Diffusion coefficient of crowding-limited Kawasaki dynamics of a lattice gas with nearest-neighbour attraction

Each site of an infinite chain is empty (0) or holds a particle (1). Strings of adjacent sites change at these rates:
0100 ⇌ 0010: 1 both ways
0101 ⇌ 0011: 1/2 forward, 1/3 back
1100 ⇌ 1010: 1/3 forward, 1/2 back
1101 ⇌ 1011: 1/6 both ways
The equilibrium is a Markov chain along the line, in which 1 follows 0 with probability 2/3 and 0 follows 1 with probability 1/4. Particles are conserved, so there is no gap: if nothing else is conserved, hydrodynamics predicts that a wave of small wave number k relaxes at the rate Dk². Bound the Green–Kubo coefficient D.

Bounds are rounded outwards (lower ones down, upper ones up). Percentages come from the printed bounds, and the one after “at least” is rounded down.

The density is 8/11, and the particle number's variance per site is χ = (24/121)(13/12)/(11/12) = 312/1331. By the Varadhan–Spohn formula, Dχ is the infimum of ΣPc(d + δG)². The sum is over the forward moves, of probability P, rate c and particle displacement d, and δG is the change in any weighted count G of local patterns. G = 0 gives Dχ ≤ (1/66) + (1/33)(1/2) + (1/22)(1/3) + (1/11)(1/6) = 2/33, so D ≤ 121/468.

Upper bounds. Let N count a pattern, with * for any site. Scaling one count optimally removes b²/A, where b = ΣPc·d·δG and A = ΣPc·δG². For G = N(1*11) − N(11*1), the flux Pc splits by (d, δG) as (1, −1): 1/72, (1, 0): 301/9504, (1, 1): 53/4752, (1, 2): 37/9504. The distinct gains from a pattern of up to 4 sites that contains no 0, alone or less its mirror image:
G | b | A | D ≤
N(1*11) | 1/396 | 593/25344 | 0.2574
N(1*11) − N(11*1) | 1/198 | 193/4752 | 0.2559

Lower bounds. Take other reversible rates a, of either sign, on the same moves, such that forward minus backward rates in a window equal h(window less its last site) − h(window less its first). Then ΣPa·δG = 0 for every G, and Cauchy–Schwarz gives Dχ ≥ (ΣPad)²/Σ(Pa²/c).
With each rule padded to 4 sites, take a = 29 for 0100→0010, 21 for 0101→0011, 14 for 1100→1010, 6 for 1101→1011. Then h = 29[*1*] − 15[*11] + 8[1*1] − 15[11*] + 7[111], where brackets test a pattern. So Dχ ≥ (149/66)²/(515/6), and D ≥ 0.2533.
With each rule padded to 6 sites, take a = 27 for 001000→000100, 25 for 001001→000101, 25 for 101000→100100, 23 for 101001→100101, 18 for 001010→000110, 18 for 001011→000111, 15 for 101010→100110, 15 for 101011→100111, 12 for 011000→010100, 10 for 011001→010101, 12 for 111000→110100, 10 for 111001→110101, 5 for 011010→010110, 5 for 011011→010111, 5 for 111010→110110, 5 for 111011→110111. Then h = 27[**1**] − 2[**1*1] − 15[**11*] + 2[**111] + 2[*1**1] + 7[*1*1*] − 2[*1*11] − 15[*11**] + 8[*111*] + 2[1**1*] − 2[1*1**] − [1*1*1] + [1*111] − 2[11*1*] + 2[111**] + [111*1] − [11111]. So Dχ ≥ (355/198)²/(2911/54), and D ≥ 0.2543.

Optimizing over all patterns, or all such rates, within a window:
sites | independent choices of a | D ≥ | D ≤ | seconds
2 | – | – | 0.2586 | <0.01
3 | – | – | 0.2586 | <0.01
4 | 2 | 0.2533 | 0.25587 | <0.01
5 | – | – | 0.255691 | 0.01
6 | 4 | 0.25466 | 0.255665 | 0.06
7 | – | – | 0.255659 | 0.1
8 | 10 | 0.25555 | 0.255657 | 0.6
10 | 32 | 0.255632 | – | 1

So 0.255632 ≤ D ≤ 0.255657, a width of 0.0098% of the upper bound. The uncorrelated estimate G = 0 is too high by at least 1.1%.